Positive kernels for the spin-½ chain with Ising couplings 4/(r + 1)² and a transverse field

Each site n ∈ ℤ has a spin Sₙ of length ½ (ħ = 1), and

H = Σₙ Σᵣ J(r) SˣₙSˣₙ₊ᵣ + Σₙ [−0.75 Sᶻₙ],

with J(r) = 4/(r + 1)² for every r ≥ 1. Bound the ground-state energy per site, e, with no cut-off on the range.

Bounds are rounded outwards (lower ones down, upper ones up), and each term of a lower bound, such as the self-energy, is rounded down. Gaps and percentages come from the printed numbers.

For a block of ℓ adjacent spins with total spin T, let Q(ℓ) = (Tˣ)² ≥ 0. Summed over positions, it holds each pair at distance r < ℓ with weight 2(ℓ − r), and each (Sˣₙ)² with weight ℓ. Since J = 1, 4/9, 1/4, 4/25, 1/9, 4/49, … is convex, the numbers a(ℓ) = [J(ℓ − 1) − 2J(ℓ) + J(ℓ + 1)]/2 are positive: a(4) = 37/1800, a(5) ≈ 0.00971, a(6) ≈ 0.00517, a(7) ≈ 0.00301, …. Per site, the sum of a(ℓ)Q(ℓ) over ℓ ≥ 4 is ½G(0) (Sˣₙ)² + Σᵣ G(r) SˣₙSˣₙ₊ᵣ, where G equals J for r ≥ 3 and continues inwards along a straight line, G(2) = 17/50, G(1) = 43/100 and G(0) = 13/25. G is called a positive kernel because this operator is nonnegative. Odd blocks have half-integer spin and Q ≥ 1/4, so it is even at least (1/4)[a(5) + a(7) + …] ≥ 0.0038.

Taking that operator out of H leaves J − G = 57/100 at r = 1 and 47/450 at r = 2, the short-range terms, and the self-energy −(13/50) (Sˣₙ)² = −13/200. Apart from that constant, this is the sum of the translates of

K = (57/200) (Sˣ₁Sˣ₂ + Sˣ₂Sˣ₃) + (47/450) Sˣ₁Sˣ₃ − (1/4) (Sᶻ₁ + Sᶻ₂ + Sᶻ₃),

and so at least K's lowest level per site. The sectors of K begin at −0.39375 for even parity of the number of steps down from all spins up and −0.218 for odd. So e ≥ −0.3938 − 0.065 + 0.0038 = −0.455.

A matrix-product state of bond dimension 24, with blocks of over 49 spins bounded piecewise by Cauchy–Schwarz, gives e ≤ −0.408. It has ⟨Q(4)⟩ = 0.64, ⟨Q(5)⟩ = 0.76, ⟨Q(6)⟩ = 0.89, ⟨Q(7)⟩ = 1.01 and ⟨Q(12)⟩ = 1.62. Its Σ a(ℓ)[⟨Q(ℓ)⟩ − min Q(ℓ)] over 4 ≤ ℓ ≤ 49 is 0.0345, which is 73% of the gap from −0.408 down to −0.455.

Using only blocks with ℓ ≥ 6 gives G(0), …, G(4) ≈ 0.2585, 0.2290, 0.1995, 0.1701, 0.1406, so J − G ≈ 0.7710, 0.2449, 0.0799, 0.0194. Sharing each remaining term unevenly among its copies on five spins gives

K = 0.1 Sˣ₁Sˣ₂ + 0.2855 Sˣ₂Sˣ₃ + 0.2855 Sˣ₃Sˣ₄ + 0.1 Sˣ₄Sˣ₅ + 0.08 Sˣ₁Sˣ₃ + 0.0849 Sˣ₂Sˣ₄ + 0.08 Sˣ₃Sˣ₅ + 0.03995 Sˣ₁Sˣ₄ + 0.03995 Sˣ₂Sˣ₅ + 0.0194 Sˣ₁Sˣ₅ − 0.01 Sᶻ₁ − 0.16 Sᶻ₂ − 0.41 Sᶻ₃ − 0.16 Sᶻ₄ − 0.01 Sᶻ₅.

The sectors of K begin at −0.3981 for even parity and −0.390 for odd. So e ≥ −0.3981 − 0.0324 (self-energy) + 0.0014 (odd blocks) − 0.0001 (rounding of the couplings) = −0.4292.

Below, couplings that fit in a cluster are bounded by minimizing over density matrices with equal left and right marginals. The longer ones are each set to their least value, −0.25 J(r), or absorbed in a kernel that equals J at those distances. It is the straight line, or an optimized one that may hold any squares of weighted sums of 25 adjacent spins and reweight the odd blocks. A gap is the distance to −0.408 as a fraction of |e| ≈ 0.408.

spins | ΣJ beyond the cluster | bond by bond | gap | straight line | gap | optimized | gap | its time
3 | 1.1 | −0.714 | 75% | −0.452 | 11% | −0.444 | 8.8% | 0.1 s
4 | 0.89 | −0.646 | 58% | −0.436 | 6.9% | −0.432 | 5.9% | 0.1 s
5 | 0.73 | −0.602 | 48% | −0.429 | 5.1% | −0.426 | 4.4% | 0.1 s
6 | 0.61 | −0.572 | 40% | −0.424 | 3.9% | −0.422 | 3.4% | 0.2 s
7 | 0.53 | −0.550 | 35% | −0.421 | 3.2% | −0.419 | 2.7% | 0.9 s

Altogether −0.419 ≤ e ≤ −0.408. The lower bound comes from the table's optimized entry for seven spins, by a separate certificate that is not printed. On seven spins the optimized kernel leaves a gap of 0.011, 13 times smaller than the 0.142 from bounding far bonds one by one. The kernels there, and the uncertified means of SˣₙSˣₙ₊ᵣ, are:

r | J | straight-line G | optimized G | mean with the optimized G | in the trial state
0 | – | 0.154 | 0.107 | – | –
1 | 1.0 | 0.141 | 0.093 | −0.057 | −0.060
2 | 0.44 | 0.128 | 0.078 | 0.0002 | 0.001
3 | 0.25 | 0.115 | 0.069 | −0.004 | −0.004
4 | 0.16 | 0.102 | 0.064 | −0.004 | −0.001
5 | 0.11 | 0.089 | 0.063 | 0.0002 | −0.001
6 | 0.082 | 0.076 | 0.067 | −0.057 | −0.0004